The saturation field of a spin-(½, 1, ½) Heisenberg strip with three sites, three triangles and four squares per cell

Each cell n ∈ ℤ has spins aₙ, bₙ and cₙ of lengths ½, 1 and ½ (ħ = 1), and

H = H₀ − h Sᶻ_total, with H₀ = Σₙ [aₙ·bₙ + bₙ·cₙ + aₙ·cₙ − aₙ·aₙ₊₁ − cₙ·cₙ₊₁ − bₙ·aₙ₊₁ − cₙ·bₙ₊₁].

Bracket h_sat, the least h at which the polarized state is a ground state.

Bounds and percentage ranges are rounded outwards (lower ends down, upper ends up). Excesses come from the printed numbers.

The polarized state has ⟨H₀⟩ = 2 × 1/2 + 1/4 − 2 × 1/4 − 2 × 1/2 = −0.25 per cell. A magnon (one spin lowered by a step) of momentum k costs an eigenvalue of h + T, where the Hermitian matrix T has

T_aa = 0.5 − cos k, T_bb = 0, T_cc = 0.5 − cos k, T_ab = √2 (0.5 − 0.5 e^(−ik)), T_ac = 0.5, T_bc = √2 (0.5 − 0.5 e^(−ik)).

With u = cos k, det(h + T) = h³ − 2uh² + h² + u²h + uh − 2h − u² + 2u − 1. This is h²(h − 1) at k = 0 and (h + 1)(h² + 2h − 4) at k = π. Over all k, the largest root in h occurs at cos k = −1/4. Below it a magnon lowers the energy, so h_sat ≥ h₁ = 1.25, where det(h + T) = 0.25(u + 0.25)².

For each spin let ν = s − Sᶻ and β = S⁺/√(2s). Then, summing the quadratic form over sites, H = const + β†(h + T)β + V, with

V = Σₙ [ν(aₙ)ν(bₙ) + ν(bₙ)ν(cₙ) + ν(aₙ)ν(cₙ) − ν(aₙ)ν(aₙ₊₁) − ν(cₙ)ν(cₙ₊₁) − ν(bₙ)ν(aₙ₊₁) − ν(cₙ)ν(bₙ₊₁) + h ν(bₙ)(ν(bₙ) − 1)/2].

Magnons attract through ν(aₙ)ν(aₙ₊₁), ν(cₙ)ν(cₙ₊₁), ν(bₙ)ν(aₙ₊₁) and ν(cₙ)ν(bₙ₊₁), so h₁ might not suffice.

N magnons that change H₀ by E prove h_sat ≥ −E/N. A site named twice is lowered twice. Each row below limits the span from the first magnon to the last, in sites ordered a₁, b₁, c₁, a₂, …, which cramps the larger N.

N | greatest span | states | momentum | mean span | h_sat ≥ | above h₁?
2 | 48 | 145 | π | 4.1 | 1.2605 | yes
3 | 24 | 876 | 0.45π | 11.6 | 1.2557 | yes
4 | 12 | 862 | 0 | 9.4 | 1.2366 | no
5 | 8 | 455 | π | 7.1 | 1.0757 | no
6 | 6 | 126 | 0 | 5.8 | 0.6316 | no

The two magnons favour b₁a₂ (13%), c₁b₂ (13%) and b₁b₃ (12%), with the rest spread over other configurations.

From above, H is the sum of the translates of

K = a₂·b₂ + b₂·c₂ + a₂·c₂ − a₂·a₃ − c₁·c₂ − b₂·a₃ − c₁·b₂ − h[(1/2) (aᶻ₂ + aᶻ₃ + cᶻ₁ + cᶻ₂) + bᶻ₂],

whose polarized state lies below all its states with 1, 2, 3 and 4 magnons beyond h ≈ 3.1623, 1.621, 0.978 and 0.695 respectively (no larger number needs more than the highest of these), so h_sat ≤ 3.163. Longer runs of sites, and added terms that cancel between translates, give these upper bounds:

best cluster tried of each length | equal shares | best terms added | excess over 1.2605 | time
c₁…a₃ | 3.163 | 1.355 | 7.5% | 0.08 s
a₁…c₂ | 1.646 | 1.334 | 5.8% | 0.2 s
a₁…a₃ | 2.092 | 1.304 | 3.5% | 0.4 s
c₁…a₄ | 2.277 | 1.288 | 2.2% | 1 s

So 1.2605 ≤ h_sat ≤ 1.288, which exceeds h₁ by 0.84 to 3.04%. The lower bound comes from the row with N = 2 and greatest span 48, and the upper from the row c₁…a₄, by separate certificates that are not printed.

With coupling g on aₙ·aₙ₊₁ + cₙ·cₙ₊₁ + bₙ·aₙ₊₁ + cₙ·bₙ₊₁, and 2, 3 and 4 magnons kept within spans of only 32, 16 and 10 sites, which can understate or hide their binding:

g | h₁ | reached at | from 2 to 4 magnons | best upper bound on c₁…a₄
−0.25 | (2 + √26)/4 ≈ 1.7748 | k = π | no clear gain | 1.7801
−0.5 | 1.5812 | k ≈ 0.870π | 1.5834 (N = 2) | 1.5980
−1.5 | 0.9758 | k ≈ 0.476π | 0.9843 (N = 2) | 1.0178
−2 | 0.7466 | k ≈ 0.408π | no clear gain | 0.7807
−3 | 0.3976 | k ≈ 0.311π | no clear gain | 0.4117